Stability against breakup of a negative biexciton with hole masses 5 and 1 and electron masses 10, 10 and 1

Five point charges move in continuous three-dimensional space, with H = Σ pᵢ²/2mᵢ + Σᵢ<ⱼ qᵢqⱼ/rᵢⱼ and ħ = 1. Particles 1 to 5 have charges −1, −1, +1, +1, −1 and masses 10, 10, 5, 1, 1. E is the bottom of the spectrum, at zero total momentum, with identical particles symmetric in space. Labels such as 13 name groups of particles. Is there a bound state, and by how much?

All bounds are rounded outwards (lower ones down, upper ones up). Percentages come from the printed numbers and, except the first trial function's, are rounded down.

By the HVZ theorem the continuum starts at the lowest breakup into two fragments. A trial energy proves binding only against lower bounds on those. A fragment with no attraction counts as 0, and a pair with attraction −g/r and ν = 1/mᵢ + 1/mⱼ has −g²/(2ν). Triples are bounded below by a verified local energy (Barta) or by their pairs, and quadruples by a splitting into triples. Upper bounds come from Gaussians or from their own breakups. Rounded outwards:
13, 23: g = 1, ν = 0.3, energy [−1.66667, −1.66666]
14, 24: g = 1, ν = 1.1, energy [−0.45455, −0.45454]
35: g = 1, ν = 1.2, energy [−0.41667, −0.41666]
45: g = 1, ν = 2, energy −0.25
123: [−1.77240, −1.76343], at least 5.8% below its pair 13
124: [−0.50327, −0.50179], at least 10% below its pair 14
134, 234: [−1.66924, −1.66666], not shown to be below its pair 13
135, 235: [−1.66922, −1.66666], not shown to be below its pair 13
145, 245: [−0.45526, −0.45454], not shown to be below its pair 14
345: [−0.41761, −0.41666], not shown to be below its pair 35
1234: [−2.49768, −2.22467]
1235: [−1.90254, −1.76343]
1245: [−0.60718, −0.50179]
1345, 2345: [−1.93028, −1.91666]

The breakups, up to symmetry, are:
fragments | their charges | energy
1234 + 5 | 0, −1 | [−2.49768, −2.22467]
145 + 23 | −1, 0 | [−2.12193, −2.12120]
135 + 24 | −1, 0 | [−2.12377, −2.12120]
123 + 45 | −1, 0 | [−2.02240, −2.01343]
1345 + 2 | 0, −1 | [−1.93028, −1.91666]
1235 + 4 | −2, +1 | [−1.90254, −1.76343]
134 + 25 | +1, −2 | [−1.66924, −1.66666]
124 + 35 | −1, 0 | [−0.91994, −0.91845]
1245 + 3 | −2, +1 | [−0.60718, −0.50179]
345 + 12 | +1, −2 | [−0.41761, −0.41666]
125 + 34 | −3, +2 | 0
The lowest is 1234 + 5.

A first trial function is exp(−Σ aᵢⱼrᵢⱼ²), with a₁₃ = a₂₃ = 1.3, a₁₄ = a₂₄ = 0.11, a₃₅ = 0.0013, a₄₅ = 4.8×10⁻⁴ and the rest zero. Its kinetic energy is (3/2)Σaν ≈ (3/2)(2 × 1.3 × 0.3 + 2 × 0.11 × 1.1 + 0.0013 × 1.2 + 4.8×10⁻⁴ × 2) ≈ 1.537. Each ⟨1/r⟩ is √(8/(πΩ)), where Ω is the pair's resistance in a network of conductances aᵢⱼ: Ω₁₂ = 1.418, Ω₁₃ = Ω₂₃ = 0.7392, Ω₁₄ = Ω₂₄ = 4.893, Ω₁₅ = Ω₂₅ = 562.7, Ω₃₄ = 4.922, Ω₃₅ = 562.2, Ω₄₅ = 564.4. The potential energy is 1.340 − 2 × 1.856 − 2 × 0.7214 + 2 × 0.06727 + 0.7193 − 0.06730 − 0.06717 ≈ −3.095. The total, about −1.558, is 38% short of −2.49768.

Sums of such Gaussians, symmetrized and with every aᵢⱼ locally optimized as a random search adds terms, under a growing cap on their widths, give in ball arithmetic the upper bounds U. Margins are relative, and rounded down.
Gaussians | U | margin below −2.49768 | below −2.22467 (no proof) | seconds
1 | −1.849 | −26.0% | −16.9% | 0.04
4 | −2.132 | −14.7% | −4.17% | 0.2
12 | −2.206 | −11.7% | −0.840% | 0.7
35 | −2.22298 | −11.0% | −0.0760% | 1.6
100 | −2.22467 | −11.0% | 0% | 4.0
300 | −2.22479 | −11.0% | 0.00539% | 28

The best U is 1.2×10⁻⁴ below the fragments' own upper bound, but two upper bounds prove nothing. Binding stays unproved until 1234 + 5 can be shown to lie above −2.22479. A separate splitting of H into triples gives E ≥ −2.8435, so the binding energy is at most 0.619.

In the last trial state (⟨1/r⟩ is rounded so as to raise the energy, and ⟨r⟩ is uncertified):
pairs | qᵢqⱼ | ⟨1/r⟩ | ⟨r⟩ | ⟨r⟩ of the pair alone
12 | +1 | 1.1507 | 1.11 | –
13, 23 | −1 | 2.3371 | 0.751 | 0.450
14, 24 | −1 | 0.82364 | 1.76 | 1.65
15, 25 | +1 | 0.0052271 | 244 | –
34 | +1 | 0.72130 | 1.88 | –
35 | −1 | 0.0052270 | 244 | 1.80
45 | −1 | 0.0052270 | 244 | 3.00